Limits on short-range order in an alloy on the centred rectangular lattice

The infinite centred rectangular lattice consists of the integer points (x, y) with x + y even, with metric R² = x² + 2y². A fraction θ of the sites hold solute atoms (n = 1), and the rest host atoms (n = 0). Each symmetry class of pairs has a mean P = ⟨nᵢnⱼ⟩ and a Warren–Cowley parameter α = (P − θ²)/(θ − θ²).

class | R² | example | pairs per site
1 | 3 | (0,0) to (1,1) | 2
2 | 4 | (0,0) to (2,0) | 1
3 | 8 | (0,0) to (0,2) | 1

Bound α₃ from both sides, over all arrangements with (θ, α₁, α₂) = (1/4, 0.8, 0.6), (1/2, −0.7, 0.6), (2/5, −0.2, −0.3) or (1/4, 0.05, −0.3).

An inequality that holds in every state of a small cluster can be averaged over all the cluster's symmetry images. That makes it a linear constraint on the moments (θ, P₁, P₂, P₃) in any configuration, periodic or not. Below, a, b, c, … are the values on a cluster's sites, in order, and brackets give the classes of their pairs. Coexisting domains of periodic structures attain any weighted mean of their moments.

For (1/4, 0.8, 0.6), P = (1 + 3α)/16.
Trivially P₁ ≥ 0, so α₁ ≥ −1/3. Let I be solute atoms only at (0,0), with periods (2,2), (2,−2) (4-site cell), with moments (1/4, 0, 0, 0). Pure I attains it.
On the pair a (0,0), b (1,1) [in class 1], L₁ = ⟨b(1−a)⟩ = θ − P₁ ≥ 0.
P₁ = θ − L₁ ≤ 1/4, so α₁ ≤ 1. Let II be the pure host, with moments (0, 0, 0, 0). Let III be the pure solute, with moments (1, 1, 1, 1). The mixture (3/4) II + (1/4) III attains it.

Now fix α₁ = 0.8, so that P₁ = 17/80.
On the triangle a (0,0), b (2,0), c (1,1) [ac, bc in class 1; ab in 2], the integer N = a+b−c has ⟨N⟩ = θ and ⟨N²⟩ = 3θ − 4P₁ + 2P₂, so N(N−1) ≥ 0 gives L₂ = θ − 2P₁ + P₂ ≥ 0.
P₂ = 2P₁ + L₂ − θ ≥ 7/40, so α₂ ≥ 3/5. Let IV be solute atoms only where x − y ≡ 0 mod 4 (2-site cell), with moments (1/2, 1/4, 0, 0). The mixture (27/40) II + (3/20) IV + (7/40) III attains it.
On (0,0), (2,0) [in class 2], L₃ = ⟨b(1−a)⟩ = θ − P₂ ≥ 0.
P₂ = θ − L₃ ≤ 1/4, so α₂ ≤ 1. Let V be solute atoms only where x ≡ 0 mod 2 (2-site cell), with moments (1/2, 0, 1/2, 1/2). The mixture (57/80) II + (3/40) V + (17/80) III attains it.

Now fix α₂ = 0.6, so that P₁ = 17/80 and P₂ = 7/40.
On (0,0), (1,1), (0,2) [ab, bc in 1; ac in 3], (a−b+c)(a−b+c−1) ≥ 0 gives L₄ = θ − 2P₁ + P₃ ≥ 0.
P₃ = 2P₁ + L₄ − θ ≥ 7/40, so α₃ ≥ 3/5. The mixture (27/40) II + (3/20) IV + (7/40) III attains it.
On (0,0), (0,2) [in class 3], L₅ = ⟨b(1−a)⟩ = θ − P₃ ≥ 0.
P₃ = θ − L₅ ≤ 1/4, so α₃ ≤ 1. Let VI be solute atoms only where x ≡ 0, 1 mod 4 (4-site cell), with moments (1/2, 1/4, 0, 1/2). The mixture (27/40) II + (3/20) VI + (7/40) III attains it. These bounds on α₃ span 30% of a lone pair's range, −1/3 to 1. They rule out α₃ = 0.

For (1/2, −0.7, 0.6), P = (1 + α)/4, so P₁ = 3/40 and P₂ = 2/5.
On the sites of L₄, (a+b+c−1)(a+b+c−2) ≥ 0 gives L₆ = 1 − 3θ + 2P₁ + P₃ ≥ 0.
P₃ = 3θ + L₆ − 1 − 2P₁ ≥ 7/20, so α₃ ≥ 2/5. Let VII be solute atoms only where y ≡ 0, 1 mod 4 (4-site cell), with moments (1/2, 1/4, 1/2, 0). The mixture (7/10) V + (1/5) IV + (1/10) VII attains it.
P₃ = θ − L₅ ≤ 1/2, so α₃ ≤ 1. The mixture (1/40) II + (3/4) V + (1/5) VI + (1/40) III attains it. These bounds on α₃ span 30% of a lone pair's range, −1 to 1. They rule out α₃ = 0.

For (2/5, −0.2, −0.3), P = (4 + 6α)/25, so P₁ = 14/125 and P₂ = 11/125.
On the rhombus a (1,−1), b (0,0), c (2,0), d (1,1) [ab, ac, bd, cd in 1; bc in 2; ad in 3], N = a+b+c+d has ⟨N⟩ = 4θ and ⟨N²⟩ = 4θ + 8P₁ + 2P₂ + 2P₃, so (N−1)(N−2) ≥ 0 gives L₇ = 1 − 4θ + 4P₁ + P₂ + P₃ ≥ 0.
P₃ = 4θ + L₇ − 1 − 4P₁ − P₂ ≥ 8/125, so α₃ ≥ −2/5. Let VIII be solute atoms only where y ≡ 0 mod 3 (3-site cell), with moments (1/3, 0, 1/3, 0). The mixture (44/125) I + (9/125) VIII + (16/125) V + (56/125) IV attains it.
P₃ = θ − L₅ ≤ 2/5, so α₃ ≤ 1. Let IX be solute atoms only where x ≡ 0 mod 3 (3-site cell), with moments (1/3, 0, 0, 1/3). The mixture (14/125) II + (33/125) IX + (22/125) V + (56/125) VI attains it. These bounds on α₃ span 84% of a lone pair's range, −2/3 to 1.

For (1/4, 0.05, −0.3), P = (1 + 3α)/16, so P₁ = 23/320 and P₂ = 1/160.
Trivially P₃ ≥ 0, so α₃ ≥ −1/3. The mixture (23/80) II + (17/40) I + (11/40) IV + (1/80) VII attains it.
P₃ = θ − L₅ ≤ 1/4, so α₃ ≤ 1. The mixture (2/5) II + (3/10) IX + (1/80) V + (23/80) VI attains it. These bounds on α₃ span 100% of a lone pair's range, −1/3 to 1.

The searches whose results were kept took under 0.01 s, with candidate clusters and inequalities already listed.